Bound states of a network with seven attractive vertices and one lead

The wires are AB, AC, AD, BE, CH, EF, EH, FG, FI of length 1. A half-infinite lead starts at F. A continuous ψ has the energy ∫ψ′² + Σαψ(vertex)², with α = −2 at A, B, C, D, G, H and I; α = 0 at E and F. Count the levels λ = −κ² below the continuum, and bound them.

Bounds on λ and κ are rounded outwards (lower ones down, upper ones up), and for the supersolution κ coth κℓ is rounded down and κ/sinh κℓ up. Percentages and factors come from the printed bounds, and are rounded up.

For given vertex values, named after the vertices, the least energy is approached with ψ linear on the wires and nearly constant on the leads:

A² − D² + 3E² + 3F² − G² − I² − 2AB − 2AC − 2AD − 2BE − 2CH − 2EF − 2EH − 2FG − 2FI
= −(D + A)² − (G + F)² − (I + F)² + 5(F − E/5)² + 2(A − B/2 − C/2)² − (1/2)(B + C + 2E)² + (24/5)(E + 5C/24 − 5H/24)² − (5/24)(C + 19H/5)² + (14/5)H².

With five negative squares, there are exactly five negative levels.

Cutting every wire at its midpoint lowers all levels, and forcing ψ = 0 at a vertex's neighbours raises the lowest. Either way, each attractive vertex is left at the centre of a star, whose κ solves one equation.

vertex | cut star | pinned star
A | κ[3 tanh(κ/2)] = 2, κ ≤ 1.223 | unbound: Σ1/ℓ = 3 ≥ 2
B, C, H | κ[2 tanh(κ/2)] = 2, κ ≤ 1.544 | unbound: Σ1/ℓ = 2 ≥ 2
D, G, I | κ[tanh(κ/2)] = 2, κ ≤ 2.4 | κ[coth(κ)] = 2, κ ≥ 1.91

So −5.76 ≤ λ₁ ≤ −3.64.

For given vertex values, the least energy plus κ²∫ψ² is a quadratic form. Its matrix Q has the diagonal α + κ×(leads) + Σκ coth κℓ and the off-diagonals −κ/sinh κℓ. At κ = 2.01, (κ coth κℓ, κ/sinh κℓ) is (2.083, 0.549) for ℓ = 1. Rounded down and applied to (8, 3, 3, 53, 1, 1, 7, 2, 7), Q gives

A: 4.249×8 − 0.549×(3 + 3 + 53) = 1.601
B: 2.166×3 − 0.549×(8 + 1) = 1.557
C: 2.166×3 − 0.549×(8 + 2) = 1.008
D: 0.083×53 − 0.549×8 = 0.007
E: 6.249×1 − 0.549×(3 + 1 + 2) = 2.955
F: 8.259×1 − 0.549×(1 + 7 + 7) = 0.024
G: 0.083×7 − 0.549×1 = 0.032
H: 2.166×2 − 0.549×(3 + 1) = 2.136
I: 0.083×7 − 0.549×1 = 0.032

Such a positive vector with no negative row (a supersolution) makes Q positive semidefinite, so λ₁ ≥ −4.0401. In general Q has one negative pivot for each level below −κ². Take the pivots from A to I.

At κ = 2.003 they are 4.23, 2.08, 2.08, 0.00056, 5.40, 8.18, 0.040, 1.03, 0.0058, and at 2.002 the negative one is D's −0.00047, so −4.0121 ≤ λ₁ ≤ −4.0080.
At κ = 2 they are 4.22, 2.08, 2.07, −0.0025, 6.23, 8.18, 0.037, 2.13, 0.00046, and at 1.999 the negative ones are D's −0.0036 and I's −0.0016, so −4.0000 ≤ λ₂ ≤ −3.9960.
At κ = 1.916 they are 4.00, 1.92, 1.92, −0.090, 5.84, 7.86, −0.041, 1.78, 0.0017, and at 1.915 the negative ones are D's −0.091, G's −0.042 and I's −1.4×10⁻⁵, so −3.6711 ≤ λ₃ ≤ −3.6672.
At κ = 1.278 they are 2.48, 0.746, 0.668, −0.976, 3.73, 5.60, −0.613, −0.00074, 0.042, and at 1.277 the negative ones are D's −0.98, G's −0.61, H's −0.0054 and I's −0.51, so −1.6333 ≤ λ₄ ≤ −1.6307.
At κ = 0.761 they are 1.56, −0.159, 1.61, −0.528, 3.97, 4.11, −1.02, 0.0032, −2.54, and at 0.76 the negative ones are B's −0.16, D's −0.53, G's −1.0, H's −0.0075 and I's −0.32, so −0.5792 ≤ λ₅ ≤ −0.5776.

Against those upper bounds, κ² of the deepest cut stars overstates the binding energies by at most 44%, 45%, 58%, 47% and a factor of 4.2, and the supersolution, with κ set just above the numerical ground state's, overstates the first by at most 0.81%.

With R the inverse of the zero-energy form's matrix, changing one α by −1/Rᵥᵥ makes that form singular, and a level passes through zero.

vertex | α | Rᵥᵥ | the count becomes
A | −2 | 5/14 | 6 for α < −24/5
B | −2 | −23/14 | 4 for α ≥ −32/23 ≈ −1.39
C | −2 | 5/14 | 6 for α < −24/5
D | −2 | −9/14 | 4 for α ≥ −4/9 ≈ −0.444
E | 0 | 5/14 | 6 for α < −14/5
F | 0 | 3/14 | 6 for α < −14/3
G | −2 | −11/14 | 4 for α ≥ −8/11 ≈ −0.727
H | −2 | 5/14 | 6 for α < −24/5
I | −2 | −11/14 | 4 for α ≥ −8/11 ≈ −0.727